A ladder of bounds on the lowest ¹A₁, ³A₁ and ³B₂ levels of He₂H³⁺ (isosceles triangle with apex angle 30°, R = 1.25 bohr)

Two electrons move in the continuum around fixed nuclei: He(1) and He(2) are each a distance R from H, at an angle of 30°, where R = 1.25. In atomic units Ĥ = h₁ + h₂ + 1/r₁₂, with h = −∇²/2 − 2/r_He(1) − 1/r_H − 2/r_He(2). Energies omit the nuclear repulsion, 4/0.647 + 2·2/1.25 ≈ 9.382. The point group is C2v, with He(1) at (0, 0.32, −0.24), H at (0, 0, 0.97) and He(2) at (0, −0.32, −0.24). In each of the sectors ¹A₁ (totally symmetric), ³A₁ and ³B₂ (transforming like y), the levels are E₀ ≤ E₁ ≤ …, with each multiplet counted once. Enclose E₀.

Bounds are rounded outwards (lower ones and ρ down, upper ones up). Percentage gaps come from the printed numbers.

The simplest bound unites the centres. With the hydrogen-like g_A = −∇²/2 − 5/r_A, h = (2/5)g_He(1) + (1/5)g_H + (2/5)g_He(2), so dropping the repulsion and filling each g's shells gives at least −25 for singlets (1s²) and −15.625 for triplets (1s 2s). The states of h below −0.6 are counted by the eigenvalues above 1 of its Birman–Schwinger kernel. Expanding that in 1950 Sturmians, with a bound on the rest, shows that eigenvalue number 31 is at most 0.932, so there are only 30: 13×a₁ + 7×b₂ + 7×b₁ + 3×a₂. Gaussian orbitals |i⟩ approximate those, and 3×b₂ + 4×a₁ + 2×b₁ + a₂ more allow for correlation. Bounds on their residuals prove h ≥ Σ eᵢ|i⟩⟨i| − 0.6(1 − P), where P projects on all 40. These are the main ones used below, with their radius about the centre of charge, their mean inverse distance from each kind of centre (which shows where they sit) and their e:

orbital | √⟨r²⟩ | ⟨1/r_He(1)⟩ | ⟨1/r_H⟩ | e
1a₁ | 0.669 | 2.13 | 0.86 | −6.132
1b₂ | 1.10 | 1.40 | 0.73 | −3.108
2a₁ | 1.25 | 0.93 | 1.44 | −2.995
3a₁ | 1.9 | 0.79 | 0.52 | −2.128
4a₁ | 2.1 | 0.60 | 0.69 | −1.484
2b₂ | 2.3 | 0.60 | 0.59 | −1.468
5a₁ | 2.6 | 0.51 | 0.51 | −1.333
3b₂ | 2.7 | 0.54 | 0.41 | −1.332
4b₂ | 4.5 | 0.33 | 0.33 | −0.815

¹A₁ has 17·18/2 (a₁⊗a₁) + 10·11/2 (b₂⊗b₂) + 9·10/2 (b₁⊗b₁) + 4·5/2 (a₂⊗a₂) = 263 configurations. ³A₁ has 17·16/2 (a₁⊗a₁) + 10·9/2 (b₂⊗b₂) + 9·8/2 (b₁⊗b₁) + 4·3/2 (a₂⊗a₂) = 223 configurations. ³B₂ has 17·10 (a₁⊗b₂) + 9·4 (b₁⊗a₂) = 206 configurations. Without repulsion a configuration has its bare energy, the sum of its e. A state with an electron outside P is only known to lie above −6.132 − 0.6 = −6.732, a ceiling on every bound from these orbitals. Bazley's projection restores part of the repulsion: by Cauchy–Schwarz, 1/r₁₂ is at least the operator that is (Q r₁₂ Q)⁻¹ on a set Q of configurations and 0 elsewhere, so that replacement lowers every level.

Alone in Q, a configuration is lifted by 1/⟨r₁₂⟩, which is less than its true ⟨1/r₁₂⟩, while the others stay at their bare energies. The lowest few are:

sector | configuration | bare | ⟨r₁₂⟩ | bare + 1/⟨r₁₂⟩ | ⟨1/r₁₂⟩
¹A₁ | (1a₁)² | −6.132 − 6.132 = −12.264 | 0.8203 | −11.04 | 1.61
¹A₁ | 1a₁ 2a₁ | −6.132 − 2.995 = −9.127 | 1.300 | −8.36 | 1.01
¹A₁ | 1a₁ 3a₁ | −6.132 − 2.128 = −8.260 | 1.755 | −7.69 | 0.796
¹A₁ | 1a₁ 4a₁ | −6.132 − 1.484 = −7.616 | 2.045 | −7.13 | 0.611
³A₁ | 1a₁ 2a₁ | −6.132 − 2.995 = −9.127 | 1.462 | −8.44 | 0.793
³A₁ | 1a₁ 3a₁ | −6.132 − 2.128 = −8.260 | 1.805 | −7.71 | 0.649
³A₁ | 1a₁ 4a₁ | −6.132 − 1.484 = −7.616 | 2.059 | −7.13 | 0.578
³A₁ | 1a₁ 5a₁ | −6.132 − 1.333 = −7.465 | 2.492 | −7.06 | 0.486
³B₂ | 1a₁ 1b₂ | −6.132 − 3.108 = −9.240 | 1.288 | −8.46 | 0.913
³B₂ | 1a₁ 2b₂ | −6.132 − 1.468 = −7.600 | 2.287 | −7.16 | 0.532
³B₂ | 1a₁ 3b₂ | −6.132 − 1.332 = −7.464 | 2.488 | −7.06 | 0.486
³B₂ | 1a₁ 4b₂ | −6.132 − 0.815 = −6.947 | 4.311 | −6.72 | 0.303

With Q made of all configurations of the lowest orbitals (38 s in all), each sector's first two levels are bounded as follows:

orbitals | size of Q in ¹A₁ | E₀ ≥ | E₁ ≥ | size of Q in ³A₁ | E₀ ≥ | E₁ ≥ | size of Q in ³B₂ | E₀ ≥ | E₁ ≥
1 | 1 | −11.045 | −9.127 | 0 | −9.127 | −8.260 | 0 | −9.240 | −7.600
2 | 2 | −11.027 | −9.127 | 0 | −9.127 | −8.260 | 1 | −8.464 | −7.600
3 | 4 | −11.013 | −8.342 | 1 | −8.444 | −8.260 | 2 | −8.463 | −7.600
4 | 5 | −11.008 | −8.341 | 1 | −8.444 | −8.260 | 2 | −8.463 | −7.600
6 | 12 | −10.981 | −8.336 | 6 | −8.432 | −7.702 | 4 | −8.450 | −7.600
9 | 21 | −10.976 | −8.322 | 12 | −8.423 | −7.700 | 10 | −8.441 | −7.464
13 | 34 | −10.970 | −8.309 | 21 | −8.416 | −7.696 | 21 | −8.432 | −7.155
30 | 153 | −10.956 | −8.300 | 123 | −8.409 | −7.678 | 112 | −8.424 | −7.143
35 | 207 | −10.930 | −8.249 | 172 | −8.387 | −7.672 | 159 | −8.408 | −7.129
40 | 263 | −10.847 | −8.239 | 223 | −8.376 | −7.652 | 206 | −8.379 | −7.121

For a normalized ψ of K symmetrized correlated Gaussians, λ = ⟨Ĥ⟩ is an upper bound and r = (Ĥ − λ)ψ is the residual. If λ < ρ ≤ E₁, then (Ĥ − E₀)(Ĥ − ρ) ≥ 0, which gives Temple's E₀ ≥ λ − ‖r‖²/(ρ − λ). Even with half its kinetic energy, h is certified to stay above −8.8. So with T the electrons' kinetic energy and any s > 0, Ĥ + c ≥ (T + s)/2 for c = 17.6 + s/2. Dividing the product by Ĥ + c discounts the residual's short wavelengths, and gives the weighted bound E₀ ≥ λ − μ(ρ + c)/(ρ − λ) for a certified μ ≥ 2⟨r|(T + s)⁻¹|r⟩. Both norms are rounded up far enough to cover the rounding of λ.

¹A₁ has ρ = −8.239, s = 5 and c = 20.1:

K | λ | ‖r‖² | μ | Temple's bound | weighted bound | seconds
4 | −10.713 | 8.98 | 0.0778 | −14.35 | −11.086 | 0.3
8 | −10.7470 | 4.63 | 0.0201 | −12.60 | −10.8421 | 0.6
16 | −10.7544 | 2.66 | 0.00406 | −11.82 | −10.7736 | 1.2
32 | −10.75600 | 1.34 | 0.000602 | −11.289 | −10.75884 | 3.0
64 | −10.756228 | 0.418 | 6.27×10⁻⁵ | −10.923 | −10.756524 | 7.9
128 | −10.7562487 | 0.190 | 7.23×10⁻⁶ | −10.8318 | −10.7562828 | 24
256 | −10.75625085 | 0.109 | 1.10×10⁻⁶ | −10.7996 | −10.75625604 | 89

In the last row ρ − λ = 2.51725085, so the weighted bound subtracts 1.10×10⁻⁶·11.861/2.51725085 ≤ 0.00000519.

³A₁ has ρ = −7.652, s = 5 and c = 20.1:

K | λ | ‖r‖² | μ | Temple's bound | weighted bound | seconds
4 | −8.247 | 9.26 | 0.191 | −23.9 | −12.243 | 0.2
8 | −8.335 | 5.78 | 0.0489 | −16.80 | −9.227 | 0.6
16 | −8.356 | 2.68 | 0.0112 | −12.17 | −8.555 | 1.4
32 | −8.3613 | 1.31 | 0.00186 | −10.21 | −8.3940 | 3.3
64 | −8.36207 | 0.596 | 0.000245 | −9.202 | −8.36637 | 8.4
128 | −8.362166 | 0.250 | 3.64×10⁻⁵ | −8.715 | −8.362805 | 23
256 | −8.3621782 | 0.108 | 5.50×10⁻⁶ | −8.515 | −8.3622747 | 81

In the last row ρ − λ = 0.7101782, so the weighted bound subtracts 5.50×10⁻⁶·12.448/0.7101782 ≤ 0.0000965.

³B₂ has ρ = −7.121, s = 5 and c = 20.1:

K | λ | ‖r‖² | μ | Temple's bound | weighted bound | seconds
4 | −8.288 | 9.18 | 0.132 | −16.16 | −9.757 | 0.3
8 | −8.343 | 6.21 | 0.0354 | −13.43 | −8.719 | 0.6
16 | −8.3574 | 2.75 | 0.00776 | −10.59 | −8.4389 | 1.7
32 | −8.3606 | 1.41 | 0.00138 | −9.50 | −8.3751 | 3.4
64 | −8.36120 | 0.546 | 0.000177 | −8.802 | −8.36306 | 8.1
128 | −8.361276 | 0.260 | 2.39×10⁻⁵ | −8.571 | −8.361527 | 25
256 | −8.3612844 | 0.123 | 4.94×10⁻⁶ | −8.4605 | −8.3613361 | 85

In the last row ρ − λ = 1.2402844, so the weighted bound subtracts 4.94×10⁻⁶·12.979/1.2402844 ≤ 0.0000517.

Here are the lower bounds together. In brackets is each one's gap to the best upper bound, relative to the ionization energy (the ion's ground energy, from a separate trial function, less this level's upper bound: −6.129 + 10.756 = 4.627 for ¹A₁, −6.129 + 8.362 = 2.233 for ³A₁, −6.129 + 8.361 = 2.232 for ³B₂).

method | ¹A₁ | ³A₁ | ³B₂
united centres | −25 (308%) | −15.625 (325%) | −15.625 (325%)
bare | −12.264 (33%) | −9.127 (34%) | −9.240 (39%)
Bazley, one configuration | −11.045 (6.2%) | −8.444 (3.7%) | −8.464 (4.6%)
Bazley, 40 orbitals | −10.847 (2.0%) | −8.376 (0.62%) | −8.379 (0.79%)
Temple | −10.7996 (0.94%) | −8.515 (6.8%) | −8.4605 (4.4%)
weighted | −10.75625604 (0.00011%) | −8.3622747 (0.0043%) | −8.3613361 (0.0023%)
E₀ ∈ | [−10.75625604, −10.75625085] | [−8.3622747, −8.3621782] | [−8.3613361, −8.3612844]

³A₁ − ¹A₁ is in [2.39397615, 2.39407784], and the first row whose bound on ³A₁ proves that order is "bare". ³B₂ − ¹A₁ is in [2.39491475, 2.39497164], and the first row whose bound on ³B₂ proves that order is "bare". Adding at least 9.381 for the centres puts ¹A₁ above −1.376, at least 2.624 above separated ground-state He⁺ + He⁺ + H⁺ (−2 − 2 = −4). Adding at least 9.381 for the centres puts ³A₁ above 1.018, at least 5.018 above separated ground-state He⁺ + He⁺ + H⁺. The lowest triplet is ³A₁, as the same methods give ³B₂ ≥ −8.3613361, ³B₁ ≥ −7.885 and ³A₂ ≥ −7.001. The last trial functions have these means, which are not bounds (Σ runs over the electrons, and equivalent centres are averaged):

state | kinetic energy | r₁₂ | 1/r₁₂ | Σ1/r_He(1) | Σ1/r_H
¹A₁ | 5.651 | 0.925 | 1.400 | 4.019 | 1.731
³A₁ | 5.013 | 1.59 | 0.729 | 2.964 | 2.248
³B₂ | 5.766 | 1.41 | 0.836 | 3.350 | 1.562